Boundary terms in a cluster bound for the Hubbard model on a chain with triangles, pentagons and four sites per cell at n = 1

Spin-½ electrons move on an infinite one-dimensional lattice with sites A, B, C and D in each cell. Each cell's bonds, with the far end's cell offset in brackets, are of five types:
  α: A–D
  β: B–D, B–D(1)
  γ: C–D
  δ: A–A(1)
  ζ: B–B(1)
Coordination numbers are 3 for A, 4 for B and D, and 1 for C.

  H = −Σ_bonds t T_ij + Σ_sites U d_i,

with T_ij = Σ_σ (c†_iσ c_jσ + h.c.), n_i = n_i↑ + n_i↓ and d_i = n_i↑ n_i↓. Here t = 1 and U = 8. There is n = 1 electron per site, and e is the ground-state energy per site.

Take the clusters I = B0 A1 B1 C1 D1 and II = A0 B0 D0 A1 D1, with sites numbered 1 to 5 in that order. Sites are named by position, so B1 is site B of cell 1. Which equalities between the means of equivalent operators raise their lower bound on e most, starting from equal weights?

Bounds are rounded outwards (lower ones down, upper ones up). Gaps and percentages come from the printed numbers.

Averaging a ground state over the lattice's symmetries keeps its energy and gives equivalent terms equal means. So if a cluster operator h has the same total coefficient, for each type of term, as one cell of H − μ Σ n_i, then 4e − 4μ = ⟨h⟩, which is at least the lowest level λ of h over all sectors of particle number and Sᶻ. Each bound has its own best μ, and a cluster's means refer to a mixture of the lowest states of h with the right density. Cluster I has the bonds α 25, β 15 35, γ 45, ζ 13. Cluster II has the bonds α 13 45, β 23 25, δ 14. Equal weights on all their symmetric copies give
  h on I = −(1/3) T_25 − 0.5(T_15 + T_35) − (T_13 + T_45) + (8/3)(d_1 + d_2 + d_3 + d_5) + 8 d_4 − μ[(1/3)(n_1 + n_2 + n_3 + n_5) + n_4],
  h on II = −(1/3)(T_13 + T_45) − 0.5(T_23 + T_25) − T_14 + (8/3)(d_1 + d_2 + d_3 + d_4 + d_5) − μ[(1/3)(n_1 + n_2 + n_3 + n_4 + n_5)],
and, adding the two λ, e ≥ −0.8952 at μ ≈ 3.64. The largest sector has 100 states. Some of the means that should agree are (uncertified)
  d_2 in I 0.011, d_1 in II 0.117;
  d_1 in I 0.108, d_2 in II 0.074;
  d_5 in I 0.092, d_3 in II 0.043;
  T_25 in I 0.297, T_13 in II 0.245;
  T_15 in I 0.289, T_23 in II 0.894;
  n_1 in I 0.979, n_2 in II 1.004;
  n_5 in I 1.038, n_3 in II 0.996.

Upper bounds come from trial states. Uncorrelated sites, filled at random so as to minimize just the on-site terms, have energy 0. A Hartree–Fock state (local spins up to 0.48, a net spin of 0.03 per site) gives e ≤ −0.3096. Matrix-product states of bond dimension 16, 40 and 100 give e ≤ −0.3642, −0.3893 and −0.3965. A gap is the distance from a lower bound to −0.3965, relative to the energy 0.3965 gained over the uncorrelated sites.

If operators F and G are equivalent in the lattice, a multiple of F − G may be added to h, and the best one forces ⟨F⟩ = ⟨G⟩. Below, operators are averaged over the permutations generated by (1 3) in I, and by (1 4)(3 5) in II. We write S_i for the spin at i and Y_ij = Σ_σ (c†_iσ c_jσ + h.c.)(n_i,−σ − n_j,−σ)². For the five types of operator whose means disagree most, among simple ones on up to three orbitals, imposing just the most violated relation gives
  Y_23 in II − Y_15 in I, with mean 0.643: e ≥ −0.8273;
  n_1 T_23 in II − n_2 T_15 in I, with mean 0.606: e ≥ −0.8528;
  T_23 in II − T_15 in I, with mean 0.605: e ≥ −0.8457;
  n_2 S_1·S_5 in I − n_1 S_2·S_3 in II, with mean 0.418: e ≥ −0.8203;
  S_1·S_5 in I − S_2·S_3 in II, with mean 0.416: e ≥ −0.8186.
Each step below makes such trials and keeps the best, reoptimizing all coefficients. An arrow is a translation, and ~ another symmetry.
step | F | G | their sites | ⟨F⟩, ⟨G⟩ before | both after | lower bound | its rise as a share of the starting gap
1 | S_1·S_5 in I | S_2·S_3 in II | B0 D1 ~ B0 D0 | −0.002, −0.418 | −0.002 | −0.8186 | 15%
2 | n_3 d_1 in II | n_5 d_2 in I | D0 A0 → D1 A1 | 0.111, 0.003 | 0.084 | −0.7847 | 6.8%
3 | n_2 n_5 in I | n_1 n_3 in II | A1 D1 → A0 D0 | 1.130, 0.986 | 0.997 | −0.7674 | 3.5%
4 | Y_23 in II | Y_15 in I | B0 D0 ~ B0 D1 | 0.349, 0.204 | 0.254 | −0.7612 | 1.2%
5 | n_2 T_15 in I | n_1 T_23 in II | A1 B0 D1 ~ A0 B0 D0 | 0.443, 0.265 | 0.268 | −0.7476 | 2.7%
6 | n_5 d_1 in I | n_3 d_2 in II | D1 B0 ~ D0 B0 | 0.099, 0.004 | 0.078 | −0.7291 | 3.7%
7 | n_2 n_3 in II | n_1 n_5 in I | B0 D0 ~ B0 D1 | 1.063, 0.934 | 0.978 | −0.7164 | 2.5%
8 | T_25 in I | T_13 in II | A1 D1 → A0 D0 | 0.546, 0.343 | 0.411 | −0.7143 | 0.4%
9 | d_5 in I | d_3 in II | D1 → D0 | 0.102, 0.036 | 0.068 | −0.7017 | 2.5%

At step 2 the largest mismatch, 0.131 between Y_23 in II and Y_15 in I, would have gained 0.0052, against 0.0339 for the one kept. Steps 1, 2, 3, 4, 5, 6 and 7 bring in operators that h did not contain. Rounded to three decimals, the final certificate, at μ = 3.296, adds to h
  0.131(S_1·S_5 in I − S_2·S_3 in II) + 2.447(n_3 d_1 in II − n_5 d_2 in I) + 0.95(n_2 n_5 in I − n_1 n_3 in II) + 0.527(Y_23 in II − Y_15 in I) − 0.167(n_2 T_15 in I − n_1 T_23 in II) + 2.028(n_5 d_1 in I − n_3 d_2 in II) + 0.84(n_2 n_3 in II − n_1 n_5 in I) + 0.04(T_25 in I − T_13 in II) + 1.507(d_5 in I − d_3 in II).
With 0, 1, 2, … electrons the lowest levels are about 0.00, −3.73, −6.40, −8.46, −9.363, −9.363, −9.364, −7.57, −4.46, −0.80, 4.39 on I; 0.00, −2.27, −4.24, −5.48, −6.627, −6.627, −6.627, −6.23, −5.69, −2.87, 1.24 on II. The proved minima give e ≥ [−9.3638 − 6.6274 + 3.296 × 4]/4 = −0.7018. A separate certificate, not shown, has less rounded coefficients, and its own minima over all particle numbers give −0.7017.

Optimizing the weights of H's terms imposes 8 relations and gives −0.6678. Whole families, with P_ij = c†_i↑ c†_i↓ c_j↓ c_j↑ + h.c., X_ij = Σ_σ (c†_iσ c_jσ + h.c.) n_i,−σ, S_ij = ½ c†_i σ c_j + h.c. (σ being the Pauli matrices) and R_kij = c†_k↑ c†_k↓ (c_i↓ c_j↑ + c_j↓ c_i↑) + h.c., add to that:
family | more relations | lower bound | share of that gap closed
+ X_ij | 6 | −0.6620 | 2.1%
+ S_k·S_ij | 3 | −0.6644 | 1.3%
+ n_i d_j | 6 | −0.6647 | 1.1%
+ d_k T_ij | 3 | −0.6653 | 0.9%
+ n_i n_j | 3 | −0.6659 | 0.7%
+ n_k T_ij | 3 | −0.6662 | 0.6%
+ Y_ij | 3 | −0.6662 | 0.6%
+ R_kij | 3 | −0.6666 | 0.4%
+ T_ij | 1 | −0.6667 | 0.4%
+ d_k S_i·S_j | 3 | −0.6667 | 0.4%
+ n_k S_i·S_j | 3 | −0.6671 | 0.3%
+ S_i·S_j | 3 | −0.6672 | 0.2%
+ n_k n_i n_j | 1 | −0.6676 | 0.1%
+ the families on up to two orbitals together | 28 | −0.6595 | 3.1%
+ the families on up to three orbitals together | 47 | −0.6563 | 4.2%
The first eight families' largest mismatches at the optimized weights are X_12 in II −0.012 against X_21 in I −0.115; S_3·S_12 in II −0.036 against S_5·S_12 in I −0.104; n_2 d_1 in II 0.083 against n_1 d_2 in I 0.074; d_2 T_15 in I 0.062 against d_1 T_23 in II 0.032; n_1 n_2 in II 0.968 against n_1 n_2 in I 0.958; n_3 T_12 in II −0.087 against n_5 T_12 in I −0.180; Y_12 in II −0.019 against Y_12 in I −0.087; R_213 in II 0.004 against R_125 in I −0.015.
The families d_i d_j and P_ij, with six relations in all, gain next to nothing alone and have no row. The last row took 1 s from a warm start, and the nine chosen relations reach 81% of its gain over their starting point.

The gap 0.2598 of the best bound splits among the terms of H by the difference of their uncertified means:
term | coefficient per site | mean in the bound | in the best trial state | part of the gap
d_i on A | 2 | 0.0846 | 0.0483 | −0.0726
d_i on B | 2 | 0.0734 | 0.0496 | −0.0476
d_i on C | 2 | 0.0333 | 0.0261 | −0.0144
d_i on D | 2 | 0.0700 | 0.0575 | −0.0250
T_ij on α bonds | −0.25 | 0.4509 | 0.4650 | −0.0035
T_ij on β bonds | −0.5 | 0.3109 | 0.3276 | −0.0084
T_ij on γ bonds | −0.25 | 0.8844 | 0.7781 | 0.0266
T_ij on δ bonds | −0.25 | 1.3586 | 0.5609 | 0.1994
T_ij on ζ bonds | −0.25 | 1.4002 | 0.5790 | 0.2053

Result: −0.6563 ≤ e ≤ −0.3965, a gap of 66%. The lower bound comes from adding the families on up to three orbitals together, by a separate certificate that is not shown. The best mean-field energy found, −0.3096, is too high by 0.0869 to 0.3467.